A hexagon in the magnetic field B = 5

The vertices are (0, 0), (3, 0), (3, 1), (2, 2), (1, 2) and (0, 1). Bound the lowest eigenvalue λ₁ of the continuum (−i∇ − A)², with curl A = B and hard walls.

Bounds, including that on |A|, are rounded outwards (lower ones down, upper ones up). Percentages come from the printed bounds.

The flux is 5×5/2π = 3.98 quanta. Take A = B(−0.6y + 0.5, 0.4x − 0.6).

corner | A/B | squared
(0, 0) | (0.5, −0.6) | 0.61
(3, 0) | (0.5, 0.6) | 0.61
(3, 1) | (−0.1, 0.6) | 0.37
(2, 2) | (−0.7, 0.2) | 0.53
(1, 2) | (−0.7, −0.2) | 0.53
(0, 1) | (−0.1, −0.6) | 0.37

So |A| ≤ 0.782B, and by the triangle inequality no √λₙ moves faster than 0.782 per unit of B. If the bound so carried for level n exceeds Ritz value n − 1, Lehmann–Goerisch restores tight lower bounds below n. Each step thus spends at least one level. At B = 0, where Lehmann–Goerisch starts the chain from Liu's bound on a higher level, 4.1713 ≤ λ₁ ≤ 4.1714. Each row carries one bound to the next field, checks it against the Ritz value below it, and encloses λ₁ there.

at the old B | new B | carried bound | Ritz | λ₁
λ₂₉ ≥ 88.42 | 0.05 | (√88.42 − 0.0391)² ≥ 87.68 | λ₂₈ ≤ 85.25 | 4.171 to 4.172
λ₂₇ ≥ 81.95 | 0.1 | (√81.95 − 0.0391)² ≥ 81.24 | λ₂₆ ≤ 78.47 | 4.172 to 4.173
λ₂₆ ≥ 77.64 | 0.15 | (√77.64 − 0.0391)² ≥ 76.95 | λ₂₅ ≤ 74.95 | 4.172 to 4.174
λ₂₄ ≥ 73.60 | 0.2 | (√73.60 − 0.0391)² ≥ 72.93 | λ₂₃ ≤ 71.73 | 4.174 to 4.175
λ₂₃ ≥ 70.49 | 0.4 | (√70.49 − 0.1564)² ≥ 67.88 | λ₂₂ ≤ 66.69 | 4.183 to 4.184
λ₂₁ ≥ 64.98 | 0.45 | (√64.98 − 0.0391)² ≥ 64.35 | λ₂₀ ≤ 63.44 | 4.186 to 4.187
λ₂₀ ≥ 62.92 | 0.5 | (√62.92 − 0.0391)² ≥ 62.30 | λ₁₉ ≤ 60.19 | 4.190 to 4.191
λ₁₉ ≥ 59.57 | 0.7 | (√59.57 − 0.1564)² ≥ 57.18 | λ₁₈ ≤ 56.25 | 4.208 to 4.209
λ₁₈ ≥ 55.95 | 0.8 | (√55.95 − 0.0782)² ≥ 54.78 | λ₁₇ ≤ 53.98 | 4.219 to 4.220
λ₁₇ ≥ 53.65 | 0.9 | (√53.65 − 0.0782)² ≥ 52.51 | λ₁₆ ≤ 51.76 | 4.232 to 4.233
λ₁₆ ≥ 51.51 | 1.35 | (√51.51 − 0.3519)² ≥ 46.58 | λ₁₅ ≤ 46.08 | 4.308 to 4.309
λ₁₄ ≥ 45.44 | 1.55 | (√45.44 − 0.1564)² ≥ 43.35 | λ₁₃ ≤ 43.12 | 4.351 to 4.352
λ₁₃ ≥ 42.68 | 1.8 | (√42.68 − 0.1955)² ≥ 40.16 | λ₁₂ ≤ 39.52 | 4.414 to 4.415
λ₁₂ ≥ 39.42 | 2 | (√39.42 − 0.1564)² ≥ 37.48 | λ₁₁ ≤ 36.90 | 4.470 to 4.471
λ₁₁ ≥ 36.80 | 2.4 | (√36.80 − 0.3128)² ≥ 33.10 | λ₁₀ ≤ 32.71 | 4.599 to 4.600
λ₁₀ ≥ 32.57 | 2.55 | (√32.57 − 0.1173)² ≥ 31.24 | λ₉ ≤ 30.90 | 4.654 to 4.655
λ₉ ≥ 30.82 | 2.85 | (√30.82 − 0.2346)² ≥ 28.27 | λ₈ ≤ 27.79 | 4.771 to 4.772
λ₈ ≥ 27.72 | 3.35 | (√27.72 − 0.391)² ≥ 23.75 | λ₇ ≤ 23.35 | 4.993 to 4.995
λ₆ ≥ 22.90 | 4.1 | (√22.90 − 0.5865)² ≥ 17.63 | λ₅ ≤ 17.30 | 5.385 to 5.386
λ₅ ≥ 17.28 | 4.25 | (√17.28 − 0.1173)² ≥ 16.31 | λ₄ ≤ 16.07 | 5.471 to 5.472
λ₄ ≥ 16.02 | 5 | (√16.02 − 0.5865)² ≥ 11.66 | λ₃ ≤ 11.20 | 5.93847 to 5.93860

After 21 steps with 591 quintic functions (7.3 s), 5.93847 ≤ λ₁ ≤ 5.93860, a width of 0.0074% of the magnetic shift, which is about 5.93860 − 4.1713 = 1.7673. Also 8.023 ≤ λ₂ ≤ 8.025 and 11.18 ≤ λ₃ ≤ 11.20. The Landau bound λ₁ ≥ B reaches 84% of λ₁, and the diamagnetic bound, which is the field-free 4.1713, reaches 70%. Uncertified, the field-free state has the position covariance C ≈ [0.225, 0; 0, 0.120], so its shift B² det C/tr C ≈ 1.96 in the best linear gauge is 1.11 times the true one.